Free energy of the ternary alloy on the kagome lattice

The infinite kagome lattice has sites A, B and C in each cell (x,y). The bonds are A–B, A–B(−1,0), A–C, A–C(0,−1), B–C, B–C(1,−1) and their translates, where a bare letter means cell 0. Each site holds an atom a, b or c, at equal chemical potentials. aᵢ is 1 if site i holds a, [ab]ᵢⱼ is 1 if the two sites hold one a and one b, both are otherwise 0, and so on. The Boltzmann weight has a factor (1/8)^([ab]ᵢⱼ) · (1/3)^([ac]ᵢⱼ − [bc]ᵢⱼ) for each bond. Z sums these weights on a box of N sites with free boundaries. Bound p = lim (ln Z)/N, which is −βf per site.

Bounds are rounded outwards (lower ones down, upper ones up). Gaps and percentages come from the printed numbers.

Give the states a, b, c independent probabilities (0, 1/2, 1/2) on A; (0, 1/4, 3/4) on B; (0, 3/4, 1/4) on C. By Gibbs–Bogoliubov, p is at least any state's entropy plus its mean log weight, here 0.60594 + (13/12) ln 3, so p ≥ 1.7961.

Order the sites by y, then x, then letter, and write the weight as a product of one factor W per site, which depends on that site and on a few earlier ones, its shield. Summing over the last site turns its W into a number R(shield), and so on backwards, so each site multiplies Z by between min R and max R. Moving a positive factor from some sites in one W to their translates in another leaves p unchanged, and can make R more even. Each site is numbered 0, and its shield 1, 2, … is the first k of its list.
A: B(−1,0), C(0,−1), C(1,−1), C(−1,0), C(2,−1), C(−2,0)
B: A, C(1,−1), C(2,−1), C(−1,0), C(3,−1), C(−2,0)
C: B, A, C(−1,0), C(2,−1), C(−2,0), C(1,−1)

With nothing moved, only the sites that interact with site 0 matter.
A: W = (1/8)^([ab]₀₁ + [ab]₀₂) · (1/3)^([ac]₀₁ + [ac]₀₂ − [bc]₀₁ − [bc]₀₂), so R(aa) = 1 + 1/64 + 1/9 = 649/576, R(ab) = R(ba) = 2×1/8 + 1 = 5/4, R(ac) = R(ca) = 2×1/3 + 3/8 = 25/24, R(bb) = 1/64 + 1 + 9 = 641/64, R(bc) = R(cb) = 1/24 + 2×3 = 145/24, R(cc) = 1/9 + 9 + 1 = 91/9.
B: W = (1/8)^([ab]₀₁ + [ab]₀₂) · (1/3)^([ac]₀₁ + [ac]₀₂ − [bc]₀₁ − [bc]₀₂), so R(aa) = 1 + 1/64 + 1/9 = 649/576, R(ab) = R(ba) = 2×1/8 + 1 = 5/4, R(ac) = R(ca) = 2×1/3 + 3/8 = 25/24, R(bb) = 1/64 + 1 + 9 = 641/64, R(bc) = R(cb) = 1/24 + 2×3 = 145/24, R(cc) = 1/9 + 9 + 1 = 91/9.
C: W = (1/8)^([ab]₀₁ + [ab]₀₂) · (1/3)^([ac]₀₁ + [ac]₀₂ − [bc]₀₁ − [bc]₀₂), so R(aa) = 1 + 1/64 + 1/9 = 649/576, R(ab) = R(ba) = 2×1/8 + 1 = 5/4, R(ac) = R(ca) = 2×1/3 + 3/8 = 25/24, R(bb) = 1/64 + 1 + 9 = 641/64, R(bc) = R(cb) = 1/24 + 2×3 = 145/24, R(cc) = 1/9 + 9 + 1 = 91/9.
Hence 25/24 × 25/24 × 25/24 ≤ e^(3p) ≤ 91/9 × 91/9 × 91/9, and 0.040 ≤ p ≤ 2.314.

At k = 2, move factors from 1 of A to 0 of B; 2 of A to 0 of C; 1 of B to 0 of A; 2 of B to 0 of C; 2 of C to 0 of A and 1 of C to 0 of B.
A: W = (1/8)^([ab]₀₁ + [ab]₀₂) · (1/3)^([ac]₀₁ + [ac]₀₂ − [bc]₀₁ − [bc]₀₂) · (17/2)^(−2a₀ + a₁ + a₂), so R(aa) = 1 + 1.13 + 8.03 = 10.16, R(ab) = R(ba) = 0.0147 + 1.0625 + 8.5000 ≈ 9.577, R(ac) = R(ca) = 0.039 + 3.188 + 2.833 = 6.060, R(bb) = 0.0002 + 1 + 9.00 ≈ 10.00, R(bc) = R(cb) = 0.001 + 2×3.000 = 6.001, R(cc) = 0.002 + 9.00 + 1 ≈ 10.00.
B: W = (1/8)^([ab]₀₁ + [ab]₀₂) · (1/3)^([ac]₀₁ + [ac]₀₂ − [bc]₀₁ − [bc]₀₂) · (2/17)^(2a₀ − a₁ − a₂), so R(aa) = 1 + 1.13 + 8.03 = 10.16, R(ab) = R(ba) = 0.0147 + 1.0625 + 8.5000 ≈ 9.577, R(ac) = R(ca) = 0.039 + 3.188 + 2.833 = 6.060, R(bb) = 0.0002 + 1 + 9.00 ≈ 10.00, R(bc) = R(cb) = 0.001 + 2×3.000 = 6.001, R(cc) = 0.002 + 9.00 + 1 ≈ 10.00.
C: W = (1/8)^([ab]₀₁ + [ab]₀₂) · (1/3)^([ac]₀₁ + [ac]₀₂ − [bc]₀₁ − [bc]₀₂) · (2/17)^(2a₀ − a₁ − a₂), so R(aa) = 1 + 1.13 + 8.03 = 10.16, R(ab) = R(ba) = 0.0147 + 1.0625 + 8.5000 ≈ 9.577, R(ac) = R(ca) = 0.039 + 3.188 + 2.833 = 6.060, R(bb) = 0.0002 + 1 + 9.00 ≈ 10.00, R(bc) = R(cb) = 0.001 + 2×3.000 = 6.001, R(cc) = 0.002 + 9.00 + 1 ≈ 10.00.
Hence, rounding outwards, 6.000 × 6.000 × 6.000 ≤ e^(3p) ≤ 10.16 × 10.16 × 10.16, and 1.791 ≤ p ≤ 2.319.

Next, arbitrary moved factors are optimized for each side separately, the lower one by a local search. The upper bound is then the Markov entropy decomposition, which replaces the entropy per site by that of a site given its shield. Gaps are relative to Δ = p − 0.1744, the gain over uniformly random states, which is 1.81 at the midpoint of the best bounds.
k | shield states | p ≥ | p ≤ | gap/Δ | time
2 | 27 | 1.963 | 2.017 | 3.0% | 0.3 s
3 | 81 | 1.9856 | 1.9942 | 0.48% | 0.4 s
4 | 243 | 1.9869 | 1.9934 | 0.36% | 0.4 s
5 | 729 | 1.9870 | 1.9917 | 0.26% | 0.7 s
6 | 2,187 | 1.9870 | 1.9911 | 0.23% | 14 s

Adding C(1,−1) for A, C(2,−1) for B and C(−1,0) for C at k = 3 divides the gap by 6.3, while adding C(−2,0) for A, C(−2,0) for B and C(1,−1) for C at k = 6 removes 13% of it. The Bethe approximation, 2.0795, lies 4.9% of Δ above the best upper bound. At k = 4, the upper bound is 2.314 with nothing moved, 2.3027 with one-site factors and 1.9934 with pairs, as with all factors.

The local distribution that attains the k = 6 upper bound has, uncertified, ⟨[ab]ᵢⱼ⟩ = 7×10⁻⁵, ⟨[ac]ᵢⱼ⟩ = 0.0001 and ⟨[bc]ᵢⱼ⟩ = 0.643, against 0, 0 and 0.542 in the product state. With the weight 3^([bc]ᵢⱼ) changed to w^([bc]ᵢⱼ), w = 5/2 gives p ≤ 1.7582 and w = 18/5 gives p ≤ 2.2270. As p is convex in ln w, with slope 2⟨[bc]ᵢⱼ⟩, chords to p ≥ 1.9870 prove 0.627 ≤ ⟨[bc]ᵢⱼ⟩ ≤ 0.659, averaged over bonds.